Closed-walk bounds for the Γ-matrix Kitaev model on a bond-depleted triangular lattice, K = (2, 3, 2)

Spins 3/2, each with five anticommuting Hermitian matrices Γ that square to 1, sit on an infinite triangular lattice with 4/9 of its bonds removed. Its 2D cell has three sites (A, B1, B2), and B1(1,0) is B1 shifted by (1,0) cells. Each cell's five bonds form three symmetry classes:
class 1, K₁ = 2: A–B1, A–B2 (making three-site paths)
class 2, K₂ = 3: A–B1(1,0), A–B2(0,−1) (making three-site paths)
class 3, K₃ = 2: B1–B2 (making dimers)
A site uses a different Γ for each of its bonds in H = Σ K ΓᵢΓⱼ. Bound the ground-state energy per site, e, without assuming a flux sector.

Bounds are rounded outwards (lower ones down, upper ones up), and any percentage after “over” down. Gaps come from the printed bounds.

Kitaev's mapping turns H into free Majorana fermions with conserved bond signs uᵢⱼ = −uⱼᵢ = ±1. For the best signs, e = −⟨|ε|⟩/2, averaged over the eigenvalues ε of Mᵢⱼ = iKuᵢⱼ. Row sums show |ε| ≤ 10. The moments μₙ = ⟨εⁿ⟩ count closed walks, and odd loops cancel against their reverses. Let w₁, w₂, w₃ be the mean product of iu around these loops, from −1 (π flux) to 1:
w₁: A–B1–B2–A(0,1)–B1(1,1)–A(1,1)–B2(1,0)–B1(1,0), two octagons a cell
w₂: A–B2–A(0,1)–B1(1,1)–A(1,1)–B2(1,0)–A(1,0)–B1(1,0), one octagon a cell
w₃: A–B1–B2–A(0,1)–B1(1,1)–B2(1,1)–A(1,1)–B2(1,0)–A(1,0)–B1(1,0), one decagon a cell
With ΣK² = 26 at A and 17 at B1,
  μ₂ = 20
  μ₄ = 696
  μ₆ = 27864
  μ₈ = 1194336 + 13824w₁ + 6912w₂
  μ₁₀ = 53364960 + 1848960w₁ + 1002240w₂ + 34560w₃
  μ₁₂ = 2452361184 + 163980288w₁ + 93560832w₂ + 5557248w₃ + 3732480v
where −1 ≤ v ≤ 1 averages the ten further loops a cell that 12 steps can trace.

Cauchy–Schwarz gives e ≥ −√μ₂/2 ≥ −2.2361. An even polynomial that touches t = |ε| from above at 5/2 and 13/2 uses more:
  1643525 + 386364t² − 7248t⁴ + 64t⁶ − 1516320t = (2t − 5)²(2t − 13)²(389 + 72t + 4t²) ≥ 0.
Averaging gives 1516320⟨|ε|⟩ ≤ 6109493 for any flux. So e ≥ −469961/233280 > −2.0146.

For a trial sector, take u = 1 along each bond as listed, but −1 on A–B1(1,0), repeated by (1,0) and (1,−2). Then w₁ = −1, w₂ = −1 and w₃ = 1, and this sector has μ₄ = 696 and μ₆ = 27864. Hölder's inequality gives e ≤ −√(μ₂³/μ₄)/2 ≤ −1.6951, and polynomials under |ε| of degree 8, 12, 16 and 60 give −1.8704, −1.9076, −1.9394 and −1.9646. An uncertified band sum is −1.9649.

Any even polynomial above |ε| on [0, 10] bounds e from below once every loop is given its worst flux. A linear program picks one of each degree, and Sturm's theorem checks it. The last two columns describe the uncertified optimum, and like the gap they use the loop relations.
degree | loop types | e ≥ | with loop relations | relative gap to −1.9646 | touches at t | w₁, w₂, w₃
2 | 0 | −2.2361 | −2.2361 | 14% | 4.5 | –
4 | 0 | −2.1505 | −2.1505 | 9.5% | 4.0, 10.0 | –
6 | 0 | −2.0143 | −2.0143 | 2.5% | 2.4, 6.4 | –
8 | 2 | −2.0073 | −2.0073 | 2.2% | 2.3, 6.3, 10.0 | −1, −1
10 | 3 | −1.9801 | −1.9801 | 0.79% | 1.8, 4.7, 6.7 | −1, −0.30, 1
12 | 8 | −1.9800 | −1.9773 | 0.65% | 1.7, 4.5, 6.7, 10.0 | −1, −0.28, 1
14 | 22 | −1.9743 | −1.9706 | 0.31% | 1.4, 3.8, 6.0, 6.7 | −1, −1, 1
16 | 69 | −1.9743 | −1.9702 | 0.29% | 1.4, 3.8, 5.9, 6.7, 10.0 | −1, −1, 1
18 | 212 | −1.9743 | −1.9681 | 0.18% | 1.3, 3.3, 4.5, 6.4, 6.8 | −1.00, −1.00, 1.00
The 9716 loop relations at degree 18 are among the linear inequalities that follow when two loops' signs fix that of a third.

The best lower bound is the table's entry for degree 18 with loop relations, from a separate polynomial that isn't printed. So −1.9681 ≤ e ≤ −1.9646. At degree 18 with the loop relations, w₁ ≥ −0.69 would force e ≥ −1.9644, so over 84% of those octagons have π flux; and w₂ ≥ −0.12 would force e ≥ −1.9645, so over 56% of those octagons have π flux; and w₃ ≤ 0.12 would force e ≥ −1.9645, so over 56% of those decagons have zero flux.